A screened interlayer exciton in a magnetic field

For layers 1 apart with screening length r₀ = 1, the attraction is modelled as v = ∫₀^∞ e^(−t) dt/√(r² + 1 + t²). In excitonic units the relative motion in the continuum plane has H = −½∇² + V, with V = −v + 0.00125r² for equal masses and zero pseudomomentum in a field B = 0.1. Enclose E, the third level with angular momentum m = 0.

Bounds are rounded outwards (lower ones down, upper ones up), and coefficients so as to lower each tangent and raise the parabola. Gaps and percentages come from the printed numbers.

Near 0, v ≈ 0.7546, and far out v ≈ 1/r − 1.5/r³. Since V ≥ −1/r, the Coulomb level with two nodes, n = 5/2, gives E ≥ −1²/(2·2.5²) = −2/25. V is convex in 1/r, so it lies above its tangent at r = 5.2, 0.086 − 1.226/r. Hence E ≥ 0.086 − 1.226²/(2·2.5²) ≥ −0.0343. V is concave in r², so it lies below the parabola −0.162 + 0.001903r² that touches at r = 9. Its frequency is ω = √0.003806, so E ≤ −0.162 + 5ω ≤ 0.1465.

Some values, each from the unrounded v:
r | r·v | V | tangent | parabola
0.2 | 0.149 | −0.744 | −6.04 | −0.162
0.8 | 0.503 | −0.628 | −1.45 | −0.161
2 | 0.802 | −0.396 | −0.527 | −0.154
4 | 0.928 | −0.212 | −0.221 | −0.132
6 | 0.964 | −0.116 | −0.118 | −0.0935
8 | 0.979 | −0.0423 | −0.0673 | −0.0402
10 | 0.986 | 0.0264 | −0.0366 | 0.0283
20 | 0.996 | 0.450 | 0.0247 | 0.599
40 | 0.999 | 1.98 | 0.0554 | 2.88

Temple's E ≥ ⟨H⟩ − variance/(ρ − ⟨H⟩) needs a floor ρ under all but three levels of m = 0. The tangent at r = 7, with n = 7/2, gives 0.1766 − 1.781²/(2·3.5²) ≥ 0.0471, which is below E. Counting nodes in a staircase below V gives ρ = 0.2.

Lehmann's and Ritz's bounds from (1 + αr)exp(−αr), with a geometric sequence of α chosen afresh in each row. The moments (uncertified) are Ritz's, and the variance is that of the mixture with the highest Temple bound. Gaps are relative to the last ⟨v⟩.
functions | first α | ratio | ⟨r⟩ | ⟨v⟩ | variance | lower | upper | gap/⟨v⟩ | seconds, given the α
3 | 0.39 | 1.2 | 10.4 | 0.137 | 0.0094 | 0.00 | 0.13 | 0.78 | 0.09
4 | 0.5 | 1.2 | 8.75 | 0.158 | 0.0019 | 0.075 | 0.094 | 0.11 | 0.04
5 | 0.4 | 1.2 | 8.01 | 0.170 | 0.0010 | 0.0794 | 0.0872 | 0.047 | 0.06
7 | 0.5 | 1.2 | 7.93 | 0.167 | 3.3e-4 | 0.0831 | 0.0853 | 0.013 | 0.05
10 | 0.4 | 1.2 | 7.99 | 0.166 | 2.5e-5 | 0.08474 | 0.08488 | 8.4e-4 | 0.07
14 | 0.3 | 1.2 | 7.98 | 0.166 | 4.7e-6 | 0.084820 | 0.084854 | 2.0e-4 | 0.09
19 | 0.2 | 1.2 | 7.98 | 0.166 | 1.7e-7 | 0.0848488 | 0.0848503 | 9.0e-6 | 0.1

So 0.0848488 ≤ E ≤ 0.0848503. Half of the variance comes from r < 14 with three functions, and from r < 12 with 19. Relative to ⟨v⟩, the earlier lower bounds fall short of the best upper one by 99.3% (Coulomb) and 72% (tangent).

Some low levels:
m, level | tangent | parabola | lower | upper
0, 1 | −0.4591 | −0.2719 | −0.34016 | −0.34015
1, 1 | −0.1599 | −0.0871 | −0.12942 | −0.12941
0, 2 | −0.1599 | 0.0094 | −0.05719 | −0.05717
2, 1 | −0.0343 | 0.0094 | −0.01312 | −0.01311
1, 2 | −0.0343 | 0.0823 | 0.03039 | 0.03040
0, 3 | −0.0343 | 0.1465 | 0.08484 | 0.08486
So 2p lies at least 0.0722 below 2s.